A strict-correlation bound on the ground state of five electrons hopping on 6 sites of a triangular lattice

A finite lattice model has five spin-½ electrons, at most two per site. Along two unit vectors at 60°, the sites are A (1,0), B (2,0), C (0,1), D (1,1), E (2,1), F (0,2):

   A B
  C D E
   F

The Coulomb pair energy 100/r is rounded to w = 100, 58, 50 at squared distances r² = 1, 3, 4. A pair on one site has w = 150. An attraction −w to each of A, B and F (−150 on the site itself) gives the rounded site energies v = A −308, B −300, C −258, D −300, E −216, F −258. With n_i counting the particles on site i, the Hamiltonian is Ĥ = T + Σ v_i n_i + W, where W is the total repulsion and T hops with amplitude −t = −50 along the bonds AB, AC, AD, BD, BE, CD, CF, DE, DF. E₀ is its lowest eigenvalue.

Bounds are rounded outwards (lower ones down, upper ones up). Gaps come from the printed numbers.

The pair energies are
    A   B   C   D   E   F
A 150 100 100 100  58  58
B     150  58 100 100  50
C         150 100  50 100
D             150 100 100
E                 150  58
F                     150

Upper bounds. Without hopping, a best configuration (list of occupied sites) is ABBFF, with repulsion 100 + 100 + 58 + 58 + 150 + 50 + 50 + 50 + 50 + 150 = 816 and site energy −1424, so E₀ ≤ −608. A trial vector from diagonalizing 300 states of least |S_z| gives E₀ ≤ −954.05, with ⟨n⟩ = A 1.00, B 1.04, C 0.68, D 0.47, E 0.68, F 1.13. Gaps are relative to the 346.05 that hopping gains.

Lower bounds. For any potential u, Ĥ = (T + Σ (v_i + u_i) n_i) + (W − Σ u_i n_i). The first part describes free fermions, and is at least the sum of its lowest filled levels, which are rounded down here. The second is classical, and is at least its minimum over the 126 configurations.
1. Take u = 0. The filled levels sum to −2·448.23 − 2·316.48 − 285.97 = −1815.39. The classical minimum is 732, at ABCEF. So E₀ ≥ −1083.39 (gap 37%).
2. Take u = −v, which leaves bare hopping. The filled levels sum to −2·161.14 − 2·50.00 − 5.62 = −427.90. The classical minimum is 816 − 1424 = −608, at ABBFF (tied with ABCEF). So E₀ ≥ −1035.90 (gap 24%).
3. Take the mean field of the trial occupations, Σ_{j≠i} w_ij ⟨n_j⟩ + 75⟨n_i⟩, rounded and shifted: u = (50, 40, 56, 139, 11, 0). The filled levels sum to −2·382.68 − 2·289.73 − 245.46 = −1590.28. The classical minimum is 958 − 395 = 563, at ACDDE. So E₀ ≥ −1027.28 (gap 21%).
4. Maximize over u, which is Kohn–Sham theory with the strictly correlated functional, and round: u = (59, 59, 42, 134, 0, 30). The filled levels sum to −2·376.98 − 2·276.07 − 238.39 = −1544.49. The classical minimum is 866 − 324 = 542, at ABCDF (tied with ABCEF, ABDDF, ABDEF and BBCDF). So E₀ ≥ −1002.49 (gap 14%).

Before u is rounded, mixtures of the free ground states and of the classical minima share one density, A 1.00, B 1.00, C 0.79, D 0.46, E 0.76, F 1.00 (uncertified; rounding makes them total 5.01). The determinant of the filled levels is itself a trial state, with energy at most −943.9. The gap of 48.44 has two sources: the trial vector lies 7.84 above step 4's sum of levels and 40.60 above its classical minimum. Eight of the vector's likeliest configurations are
configuration | repulsion W | Σu | W − Σu above its minimum | probability
ABCEF | 732 | 190 | 0 | 0.126
ABEFF | 740 | 178 | 20 | 0.072
ABBCF | 824 | 249 | 33 | 0.064
ABDEF | 824 | 282 | 0 | 0.054
ABCDF | 866 | 324 | 0 | 0.044
ABBFF | 816 | 237 | 37 | 0.043
ABBDF | 908 | 341 | 25 | 0.031
ACDEF | 824 | 265 | 17 | 0.029

Changing the hopping, with u optimized anew and each gap relative to that hopping's gain:
t | E₀ ≥, with u = 0 | E₀ ≥, best u | E₀ ≤ | gap
2 | −786.7 | −619.65 | −611.93 | 196%
5 | −792.9 | −639.32 | −624.33 | 92%
20 | −859.5 | −754.63 | −719.27 | 32%
50 | −1083.4 | −1002.49 | −954.05 | 14%
200 | −2344.3 | −2273.77 | −2219.38 | 3.4%